The order of the levels of a one-electron model of F

In the continuum in three dimensions, H = −½∇² + V(r) in atomic units, with V(r) = −(1 + 8/(1 + 1.8(e^(1.4r) − 1)))/r. The parameters are round model values. A level's label starts with its number of radial nodes plus ℓ + 1. In what order do the bound levels come, as 9 spin-½ particles fill them, and how short a proof does each step have?

Bounds are rounded outwards (lower ones down, upper ones up), and each staircase's heights away from the curve that it bounds, sometimes with an extra margin. Gaps between levels come from the printed numbers.

At a fixed energy ε, w = √r times the radial function obeys w″ = Qw in the variable ln r, with Q = (ℓ + ½)² + 2r²(V − ε). By Sturm's theorem its zeros count the sector's levels below ε, and raising Q can only remove zeros. So a staircase above Q can prove that one level is below ε, and a staircase below Q that the next is above. The table lists consecutive levels from a validated integration, with the running number of states. It then gives the gap to the next level, between the middles of their intervals and relative to the lower one's binding energy, a separating ε, and the fewest steps found for the two staircases, with at most 60 each and round radii.

level | E between | states | gap | ε | steps
1s | −24.93 and −24.92 | 2 | 94% | −5 | 4 + 5
2s | −1.516 and −1.515 | 4 | 45% | −1 | 21 + 21
2p | −0.8302 and −0.8301 | 10 | 79% | −0.4 | 8 + 8
3s | −0.1749 and −0.1748 | 12 | 38% | −0.13 | 14 + 9
3p | −0.1084 and −0.1083 | 18 | 37% | −0.09 | 13 + 13
4s | −0.06809 and −0.06808 | 20 | 17% | −0.06 | 32 + 10
3d | −0.05630 and −0.05629 | 30 | 11% | −0.054 | 22 + 33
4p | −0.04995 and −0.04994 | 36 | 27% | −0.043 | 19 + 24
5s | −0.03623 and −0.03622 | 38 | – | – | –
In this model the 9 particles leave one place free in 2p.

Two of these pairs of staircases are written out below. On a step of height ±k², let a be k times its length in ln r. Then y = w′/w becomes k(y + k tanh a)/(k + y tanh a) for +k², and k(y − k tan a)/(k + y tan a) for −k². A finite first step starts w at y = k, and the last step adds a zero if it's entered with y < −k. A wall is an infinitely high step, which starts w at zero or ends the count. Each row gives the radius where a step ends, its height (proved in interval arithmetic), a, the new y and the zeros so far. The proof itself uses unrounded a and y.

For 3s < −0.13, Q = 0.25 − 2r + 0.26r² − 80r/(9e^(1.4r) − 4), and a staircase above Q must give at least three zeros:
r | height | a | y | zeros
0.015 | 0.26 | – | 0.5099 | 0
0.031 | −0.01 | 0.07259 | 0.3667 | 0
0.049 | −0.27 | 0.2379 | 0.2055 | 0
0.07 | −0.54 | 0.2621 | 0.007779 | 0
0.098 | −0.83 | 0.3065 | −0.2798 | 0
0.14 | −1.18 | 0.3874 | −0.8081 | 0
0.41 | −1.63 | 1.372 | 3.338 | 1
0.62 | −3.26 | 0.7467 | 0.6149 | 1
4 | −3.72 | 3.596 | −0.2828 | 2
5.3 | −3.07 | 0.4931 | −1.341 | 2
6.7 | −1.48 | 0.2852 | −2.507 | 2
8.6 | 2.28 | 0.3770 | −4.882 | 2
13 | 18.2 | 1.763 | 10.90 | 3
∞ | wall | – | – | 3

For 3p > −0.13, Q = 2.25 − 2r + 0.26r² − 80r/(9e^(1.4r) − 4), and a staircase below Q must give at most one zero:
r | height | a | y | zeros
0.115 | 0.62 | – | 0.7874 | 0
0.195 | −0.13 | 0.1904 | 0.5053 | 0
0.29 | −0.75 | 0.3437 | 0.1616 | 0
0.44 | −1.36 | 0.4862 | −0.4237 | 0
2.05 | −1.96 | 2.154 | 1.163 | 1
5.6 | −1.82 | 1.356 | −1.013 | 1
7.3 | −0.82 | 0.2401 | −1.700 | 1
9.7 | 1.5 | 0.3481 | −2.411 | 1
∞ | 7.31 | – | k ≈ 2.704 | 1

For 3p < −0.09, Q = 2.25 − 2r + 0.18r² − 80r/(9e^(1.4r) − 4), and a staircase above Q must give at least two zeros:
r | height | a | y | zeros
0.13 | 2.26 | – | 1.503 | 0
0.235 | 0.47 | 0.4059 | 0.9583 | 0
0.34 | −0.42 | 0.2394 | 0.5879 | 0
0.47 | −1 | 0.3238 | 0.2108 | 0
0.67 | −1.46 | 0.4284 | −0.3159 | 0
3 | −1.83 | 2.028 | 1.651 | 1
4.1 | −2.53 | 0.4969 | 0.5044 | 1
6.8 | −3.03 | 0.8807 | −1.187 | 1
8.2 | −2.04 | 0.2674 | −2.044 | 1
10 | 0.26 | 0.1012 | −3.345 | 1
12.5 | 5.38 | 0.5176 | −7.146 | 1
19.5 | 31.7 | 2.504 | 6.303 | 2
∞ | wall | – | – | 2

For 4s > −0.09, Q = 0.25 − 2r + 0.18r² − 80r/(9e^(1.4r) − 4), and a staircase below Q must give at most three zeros:
r | height | a | y | zeros
0.0067 | 0.13 | – | 0.3606 | 0
0.0185 | −0.07 | 0.2687 | 0.2092 | 0
0.034 | −0.32 | 0.3443 | 0.005620 | 0
0.054 | −0.62 | 0.3643 | −0.2938 | 0
0.082 | −0.99 | 0.4156 | −0.8428 | 0
0.135 | −1.59 | 0.6287 | −3.423 | 0
0.48 | −3.49 | 2.370 | −0.5766 | 1
2.4 | −4.27 | 3.326 | −1.014 | 2
8.6 | −5.33 | 2.947 | −0.5136 | 3
10.5 | −3.64 | 0.3808 | −1.432 | 3
13 | −0.91 | 0.2037 | −2.361 | 3
17.5 | 4.66 | 0.6417 | −2.990 | 3
∞ | 20.37 | – | k ≈ 4.513 | 3